Elementary eigenfunctions of NH⁷⁺ at E = −2

An electron in ℝ³ has H = −½Δ − 7/r_A − 1/r_B in atomic units, with A and B fixed R apart. In ξ = (r_A+r_B)/R and η = (r_B−r_A)/R, some eigenfunctions are an exponential times a polynomial. At which distances does that happen for axial angular momentum 0 and energy −2? Which levels are these, and what bounds follow at other R?

Bounds are rounded outwards (lower ones down, upper ones up). Slacks come from the printed bounds.

Put p = R and ψ = f(ξ)g(η). Then 2r_Ar_B(H + 2) acts on fg as X + Y, where
X = −(ξ²−1)∂² − 2ξ∂ + p²(ξ²−1) − 8pξ and Y = −(1−η²)∂² + 2η∂ + p²(1−η²) − 6pη,
the last coefficients being R times the charges' sum 8 and difference 6. A solution needs Xf = αf and Yg = −αg. With s = ξ − 1, X acts as follows on the powers of s that multiply e^(−ps):
1 → −6p − 6ps,
s → −2 + (−2p − 2)s − 4ps²,
s² → −8s + (2p − 6)s² − 2ps³,
s³ → −18s² + (6p − 12)s³.
So it keeps polynomials of degree 3. In w = −η − 1, −Y has the same form, and keeps those of degree 2:
1 → −4p − 4pw,
w → −2 − 2w − 2pw²,
w² → −8w + (4p − 6)w².

The leading minors of α minus the first tridiagonal matrix are
α + 6p,
α² + 8pα + 2α + 12p²,
α³ + 6pα² + 8α² − 4p²α + 12pα + 12α − 24p³ − 120p²,
α⁴ + 20α³ − 40p²α² + 108α² − 528p²α + 144α + 144p⁴ − 1440p².
The leading minors of α minus the second tridiagonal matrix are
α + 4p,
α² + 4pα + 2α,
α³ + 8α² − 16p²α + 12α − 64p².
Eliminating α, the two determinants share a root, for p ≠ 0, exactly when 2025p⁶ − 9954p⁴ − 1988p² + 3528 = 0. That has 2 positive roots. The zeros of f on ξ > 1 and of g on |η| < 1 then say which level it is, by Sturm's theorem, and it is named after its united-atom limit.

p ≈ 0.7267, R₀ in [0.72672, 0.72673], α ≈ −2.97: f ≈ (ξ+0.68)(ξ−1.97)(ξ−4.93)e^(−pξ) has 2 nodes and g ≈ (η+2.71)(η−0.63)e^(pη) has one node, so this is 4pσ.
p ≈ 2.245, R₀ in [2.2453, 2.2454], α ≈ −11.53: f ≈ (ξ+0.90)(ξ+0.45)(ξ−1.46)e^(−pξ) has one node and g ≈ (η−0.35)(η−0.89)e^(pη) has 2 nodes, so this is 4dσ.

By the virial theorem the product RE falls along a level as R grows. So (−2)R₀/R is a lower bound at every R < R₀, and an upper bound at every R > R₀. Here it is beside enclosures from long Laguerre and Legendre series with proved tails, the slack being its distance from their nearer end:
level | R | bound | enclosure | slack/(−E)
4pσ | 0.7 | E ≥ −2.077 | [−2.006, −2.005] | 3.5%
4pσ | 0.75 | E ≤ −1.937 | [−1.996, −1.995] | 2.9%
4dσ | 2.1 | E ≥ −2.139 | [−2.025, −2.024] | 5.6%
4dσ | 2.4 | E ≤ −1.871 | [−1.976, −1.975] | 5.3%